Blume–Emery–Griffiths model on the Kekulé-distorted honeycomb lattice, with J₁, J₂, K₁, h and D

The infinite Kekulé-distorted honeycomb lattice has sites (0,−2), (2,−2), (−2,0), (2,0), (−2,2), (0,2), repeated with periods (7,0) and (0,7), with metric R² = x² + xy + y². Each site has a spin S = 0 or ±1, and H = Σ J SᵢSⱼ + Σ K Sᵢ²Sⱼ² + Σ D Sᵢ² − Σ h Sᵢ, counting each pair once, with couplings labelled by symmetry class.

class | R² | example | pairs per site
1 | 4 | (2,0) to (0,2) | 1
2 | 9 | (2,0) to (5,0) | 1/2

Bound the ground-state energy per site, E₀, for (J₁, J₂, K₁, h, D) = (−8, 2, −8, 1, 8), (−5, 2, 4, 4, 4) and (10, −9, 6, 30, 7).

With spatial averages M = ⟨S⟩, Q = ⟨S²⟩, C = ⟨SᵢSⱼ⟩ and X = ⟨Sᵢ²Sⱼ²⟩, the energy per site is E = J₁C₁ + (1/2)J₂C₂ + K₁X₁ − hM + DQ. An inequality that holds in every state of a small cluster can be averaged over all the cluster's symmetry images. That makes it a linear constraint on these moments in any configuration, periodic or not. Below, a, b, c, … are the values on a cluster's sites, in order, and brackets give the classes of their pairs. Each step adds a constraint that the last optimum violates, and minimizes E again. The steps were picked from a wider search, with the final certificate known.

For (−8, 2, −8, 1, 8), E = −M + 8Q − 8C₁ + C₂ − 8X₁. Term by term, E ≥ −18 at the moments (M, Q, C₁, C₂, X₁) = (1, 0, 1, −1, 1).
On the site a (2,0), the integer N = a has ⟨N⟩ = M and ⟨N²⟩ = Q, so N(N−1) ≥ 0 gives L₁ = −M + Q ≥ 0. It was −1 at the last optimum; now linear programming gives E ≥ −17 at (0, 0, 1, −1, 1).
On (2,0), (0,2) [in class 1], (a−b)(a−b−1) ≥ 0 gives L₂ = Q − C₁ ≥ 0. It was −1; now E ≥ −10 at (1, 1, 1, −1, 1).
On (2,0), (5,0) [in class 2], (a+b)(a+b−1) ≥ 0 gives L₃ = −M + Q + C₂ ≥ 0. It was −1; now E ≥ −9 at (1, 1, 1, 0, 1).
On the sites of L₃, −a − b + ab ≥ −1 in all 3² states, so L₄ = 1 − 2M + C₂ ≥ 0. It was −1, but (0, 1, 1, −1, 1) still reaches −9.
On the 5-site cluster a (2,0), b (5,0), c (0,2), d (5,2), e (0,5), add these lines, whose means follow the arrows:
  2(a² + c²) + b² + d² → 6Q
  −bd − 2ac → −3C₁
  2ab + ce → 3C₂
  −b²d² − 2a²c² → −3X₁
  de − bc → 0, in a further class 5, with R² = 19
Over 3⁵ states the least sum is −1, so L₅ = 1 + 6Q − 3C₁ + 3C₂ − 3X₁ ≥ 0. It was −2; now E ≥ −26/3 at (1/3, 1, 1, −1/3, 1).
The certificate is E + 26/3 = 7L₂ + (1/2)L₄ + (1/6)L₅ + (1/2)(1 − C₁) + (15/2)(1 − X₁), in which no term is negative. From above, a search of periodic cells suggests S = −1 where x − y ≡ 2, 4, 17, 19 mod 21; otherwise S = +1 (18-site cell). Per cell SᵢSⱼ sums to 18 over 18 and −3 over 9 pairs, which matches the optimum, so E₀ = −26/3.
Relative to the ordering energy (a uniformly random configuration’s energy minus this one’s), 16/9 + 26/3 = 94/9, the gap went 89%, 80%, 13%, 3.2%, 3.2%, 0, and dropping one constraint reopens it to 38% (L₂), 3.2% (L₄) or 3.2% (L₅). For general couplings the multipliers are h + D − J₂ on L₂, h/2 on L₄, (J₂ − h)/6 on L₅, (J₂ − 2J₁ − h − 2D)/2 on (1 − C₁) and (h − J₂ − 2K₁)/2 on (1 − X₁). Varying h alone, the proof holds for 0 ≤ h ≤ 2. Above 2 the structure is beaten by S = +1 everywhere, with moments (1, 1, 1, 1, 1).

For (−5, 2, 4, 4, 4), E = −4M + 4Q − 5C₁ + C₂ + 4X₁. With L₁ to L₅, E ≥ −4 at (1, 1, 1, 1, 0).
On the sites of L₂, −ab + a²b² ≥ 0 in all 3² states, so L₆ = −C₁ + X₁ ≥ 0. It was −1; now E ≥ −1/2 at (1/2, 1/2, 1/2, 0, 1/2).
On a (2,0), b (5,0), c (0,2), d (5,2), e (0,5), f (2,5), add:
  −3(a + b + c + d + e + f) → −18M
  3(a² + b² + c² + d² + e² + f²) → 18Q
  −(ac + bd + ef) → −3C₁
  4(ab + ce + df) → 12C₂
  −3(a²c² + b²d² + e²f²) → −9X₁
Over 3⁶ states the least sum is −4, so L₇ = 4 − 18M + 18Q − 3C₁ + 12C₂ − 9X₁ ≥ 0. It was −2; now E ≥ −1/3 at (2/3, 2/3, 2/3, 1/3, 2/3).
The certificate is E + 1/3 = (5/2)L₁ + (19/4)L₆ + (1/12)L₇. Take S = +1 where 2x + y ≡ 2, 4 mod 7; otherwise S = 0 (6-site cell). Per cell SᵢSⱼ sums to 2 over 6 and 0 over 3 pairs, and the moments are (1/2, 1/2, 1/3, 0, 1/3), so E₀ = −1/3.
Relative to the ordering energy, 40/9 + 1/3 = 43/9, the gap went 77%, 3.5%, 0, and dropping one constraint reopens it to 47% (L₁), 77% (L₆) or 3.5% (L₇).

For (10, −9, 6, 30, 7), E = −30M + 7Q + 10C₁ − (9/2)C₂ + 6X₁. With L₁ to L₇, E ≥ −75/2 at (1, 1, −1, 1, 0).
On the sites of L₂, (a+b−1)(a+b−2) ≥ 0 gives L₈ = 1 − 3M + Q + C₁ ≥ 0. It was −2; now E ≥ −35/2 at (2/3, 1, 0, 1, 0).
On the sites of L₂, −a² − b² + a²b² ≥ −1 in all 3² states, so L₉ = 1 − 2Q + X₁ ≥ 0. It was −1; now E ≥ −16 at (1/2, 1/2, 0, 1, 0).
On the sites of L₃, (a−b)(a−b−1) ≥ 0 gives L₁₀ = Q − C₂ ≥ 0. It was −1/2; now E ≥ −55/4 at (1/2, 1/2, 0, 1/2, 0).
On the sites of L₅, add:
  a − 2e − 3(b + d) → −7M
  2(c² + e²) + a² + b² + d² → 7Q
  4bd + 2ac → 6C₁
  −2ab − 4ce → −6C₂
  2b²d² → 2X₁
  4de − 2(ad + ae) → 0, in class 5
  2be − 2cd → 0, in a further class 6, with R² = 25
Over 3⁵ states the least sum is −2, so L₁₁ = 2 − 7M + 7Q + 6C₁ − 6C₂ + 2X₁ ≥ 0. It was −1; now E ≥ −133/10 at (3/5, 3/5, 1/5, 3/5, 1/5).
On the sites of L₇, add:
  −(ab + ce + df) → −3C₂
  a²c² + b²d² + e²f² → 3X₁
Over 3⁶ states the least sum is −1, so L₁₂ = 1 − 3C₂ + 3X₁ ≥ 0. It was −1/5; now E ≥ −13 at (2/3, 2/3, 1/3, 2/3, 1/3).
The certificate is E + 13 = 10L₈ + (3/2)L₉ + (3/2)L₁₂. Take S = +1 where 2x + y ≡ 2, 5, 10, 11 mod 14; otherwise S = 0 (12-site cell). Per cell SᵢSⱼ sums to 0 over 12 and 2 over 6 pairs, and the moments are (1/2, 1/2, 0, 1/3, 0), so E₀ = −13.
Relative to the ordering energy, 22/3 + 13 = 61/3, the gap went 120%, 22%, 15%, 3.7%, 1.5%, 0, and dropping one constraint reopens it to 25% (L₈), 7.4% (L₉) or 1.5% (L₁₂). In this structure (2,0) and (5,7) and their periodic copies can each change at no cost, and no two share a term, so the residual entropy is at least (1/6) ln 2 per site.

The searches whose results were kept took 0.4 s.